Moment hierarchy for the spin-1 Heisenberg model on a six-coordinated tetragonal net, J = (1, 1, 1)

Spins 1 sit on an infinite six-coordinated tetragonal net. Its 3D cell has four sites (A1 to A4), and A4(0,−1,1) is A4 shifted by (0,−1,1) cells. Each cell's twelve bonds form three symmetry classes:
class 1, J₁ = 1: A1–A3, A1–A4(0,−1,1), A2–A3(−1,0,0), A2–A4(−1,−1,0) (making chains)
class 2, J₂ = 1: A1–A2, A1–A2(0,0,1), A3–A4, A3–A4(0,0,1) (making chains)
class 3, J₃ = 1: A1–A2(0,1,0), A1–A2(0,1,1), A3–A4(1,0,0), A3–A4(1,0,1) (making chains)
H = Σ J Sᵢ·Sⱼ counts each bond once, with ħ = 1. Bound the ground-state energy per site, e.

Bounds and proved ranges are rounded outwards (lower ends down, upper ends up), and a tiny safety margin can shift even round values. Gaps and percentages come from the printed numbers.

Let c₁, c₂, c₃ be the means of ⟨S·S⟩ over each class. Then e = c₁ + c₂ + c₃. Squares give a first bound. Their four-spin terms cancel by S×S = iS, and an unbonded pair is given its extreme S·S.
Let S be A1's spin, and L₁ the sum over A3, A4(0,−1,1), L₂ the sum over A2, A2(0,0,1) and L₃ the sum over A2(0,1,0), A2(0,1,1). For U = −7S − L₁ − L₂ − L₃ + iS×(L₁ + L₂ + L₃) and V = 7 + S·(L₁ + L₂ + L₃),
  0 ≤ U†·U + V² = 147 + 39S·L₁ + 39S·L₂ + 39S·L₃ + 3L₁² + 6L₁·L₂ + 6L₁·L₃ + 3L₂² + 6L₂·L₃ + 3L₃².
On average S·L₁ = 2c₁, S·L₂ = 2c₂, S·L₃ = 2c₃, L₁² ≤ 6, L₁·L₂ ≤ 4, L₁·L₃ ≤ 4, L₂² ≤ 6, L₂·L₃ ≤ 4 and L₃² ≤ 6, so 78c₁ + 78c₂ + 78c₃ ≥ −273.
Multiplying by 1/78 gives e ≥ −3.5000.

Any state bounds e from above. These repeat a unit along the given cell vectors, perhaps with commuting or disjoint gates on top, so that interval arithmetic can evaluate them on the infinite lattice.
optimized unit | repeated by | e ≤
16 unentangled spins | (2,0,0) (0,2,0) (0,0,1) | −2.4142
16 spins with 48 commuting gates exp(−iθSᶻSᶻ), one a bond, in local axes | (2,0,0) (0,2,0) (0,0,1) | −2.6764
two 8-site clusters | (2,0,0) (0,2,0) (0,0,1) | −2.5150
two 8-site clusters joined by five 3-site gates | (2,0,0) (0,2,0) (0,0,1) | −2.5771

The matrix ⟨P†Q⟩ over any list of operators is positive semidefinite in every state. A ground state averaged over symmetries keeps its energy, so entries can be equated under translations and 4 point operations, and many vanish or coincide by spin symmetries and time reversal. Optimizing over the remaining entries, or moments, is a semidefinite program, whose dual certificate is verified in interval arithmetic. The list is centred on A1, with 1 included, and reach is the sum of an operator's sites' distances from the centre, in bonds. For example, with A1, A3, A2 as sites 0 to 2, the matrix's real part, summed over components, includes
P \ Q | S₀ | S₁ | S₂ | iS₀×S₁ | iS₀×S₂
S₀ | 2 | c₁ | c₂ | −c₁ | −c₂
S₁ | c₁ | 2 | ⟨S₁·S₂⟩ | c₁ | 0
S₂ | c₂ | ⟨S₁·S₂⟩ | 2 | 0 | c₂
iS₀×S₁ | −c₁ | c₁ | 0 | 4 − c₁ − ⟨(S₀·S₁)²⟩ | 2⟨S₁·S₂⟩ − Re⟨(S₀·S₁)(S₀·S₂)⟩
iS₀×S₂ | −c₂ | 0 | c₂ | 2⟨S₁·S₂⟩ − Re⟨(S₀·S₁)(S₀·S₂)⟩ | 4 − c₂ − ⟨(S₀·S₂)²⟩

rung | operators added (how many) | moments | e ≥ | relative gap to −2.6764 | uncertified c₁, c₂, c₃ | seconds
1 | Sᵢ to reach 1 (7) | 16 | −6.0001 | 124% | −2.00, −2.00, −2.00 | <0.1
2 | Sᵢ·Sⱼ on bonds to reach 1 (6) | 34 | −6.0001 | 124% | −2.00, −2.00, −2.00 | <0.1
3 | Sᵢ×Sⱼ on bonds to reach 3 (36) | 641 | −3.5026 | 31% | −1.17, −1.16, −1.18 | 0.2
4 | rank-2 SᵢSⱼ on bonds to reach 1 (6) | 641 | −3.5026 | 31% | −1.17, −1.16, −1.18 | 0.2
5 | three-spin products to reach 2 (60) | 1205 | −3.4539 | 29% | −1.15, −1.14, −1.16 | 1
6 | Sᵢ to reach 2 (33); Sᵢ·Sⱼ on bonds to reach 6 (191); Sᵢ×Sⱼ on bonds to reach 4 (49); rank-2 SᵢSⱼ on bonds to reach 4 (49) | 4157 | −2.9118 | 8.8% | −0.87, −0.88, −1.17 | 22
Rank 2 is the symmetric traceless part of the tensor product. Three-spin products live on connected triples, as Sᵢ(Sⱼ·Sₖ) and Sᵢ·(Sⱼ×Sₖ). The levels of a two-arm star require 2c₂ ≥ −3, but rungs 1 and 2 have −4.00 and −4.00. Rung 3 has −2.32. Here and below, a list inherits the bound of any list that it contains, where that is higher than its own solve gave.

Starting from rung 5's −3.4539, each group of operators is either dropped or extended by one shell, and the extensions' gains were used to choose rung 6:
operators | e ≥ if dropped | next reach (how many) | moments | e ≥ if extended
Sᵢ | −3.8776 | 2 (33) | 2036 | −2.9342
Sᵢ·Sⱼ on bonds | −3.4785 | 3 (36) | 1436 | −3.4501
Sᵢ×Sⱼ on bonds | −5.2950 | 4 (49) | 1423 | −3.4339
rank-2 SᵢSⱼ on bonds | −3.4539 | 3 (36) | 1436 | −3.4539
three-spin products | −3.5026 | not run | – | –
Dropping Sᵢ×Sⱼ on bonds costs most, 1.8411 or 237% of that rung's gap. Of the extensions that were run, that of Sᵢ gains most, 0.5197 or 67% of that rung's gap.

Rung 6 raises the −3.5000 worked out above to −2.9118, with a separate certificate that isn't printed. So −2.9118 ≤ e ≤ −2.6764, which is 0.2622 to 0.4976 below the unentangled state's −2.4142. Minimizing and maximizing a mean under rung 5 and e ≤ −2.6764 bounds it too.
symmetry-averaged mean | rung 6, uncertified | best trial state | proved range
c₁ | −0.868 | −0.783 | −1.458 to −0.177
c₂ | −0.879 | −0.783 | −1.453 to −0.177
c₃ | −1.165 | −1.111 | −1.457 to −0.190
S·S on A1–A3(−1,0,0) (2 steps) | 0.041 | not run | ≥ −0.591
S·S on A1–A4 (2 steps) | 0.073 | not run | ≥ −0.642
S·S on A1–A3(0,0,1) (3 steps) | −0.662 | not run | not run
S·S on A1–A1(1,0,0) (3 steps) | −0.647 | not run | not run
S·S on A1–A2(−1,0,0) (4 steps) | 1.020 | not run | not run

At other values of the spin S, rung 5 and a state with commuting gates, its repeating unit and angles chosen afresh for each row, give these bounds, beside the rung's uncertified means, all divided by S²:
S | e/S² ≥ | e/S² ≤ | relative gap | c₁ | c₂ | c₃ | S·S on A1–A3(−1,0,0)
1/2 | −3.9192 | −2.9528 | 33% | −1.31 | −1.29 | −1.32 | 0.88
3/2 | −3.2929 | −2.5873 | 27% | −1.10 | −1.09 | −1.10 | 0.94
2 | −3.2153 | −2.5434 | 26% | −1.07 | −1.07 | −1.08 | 0.95
5/2 | −3.1698 | −2.5172 | 26% | −1.06 | −1.05 | −1.06 | 0.96
3 | −3.1401 | −2.4999 | 26% | −1.05 | −1.04 | −1.05 | 0.96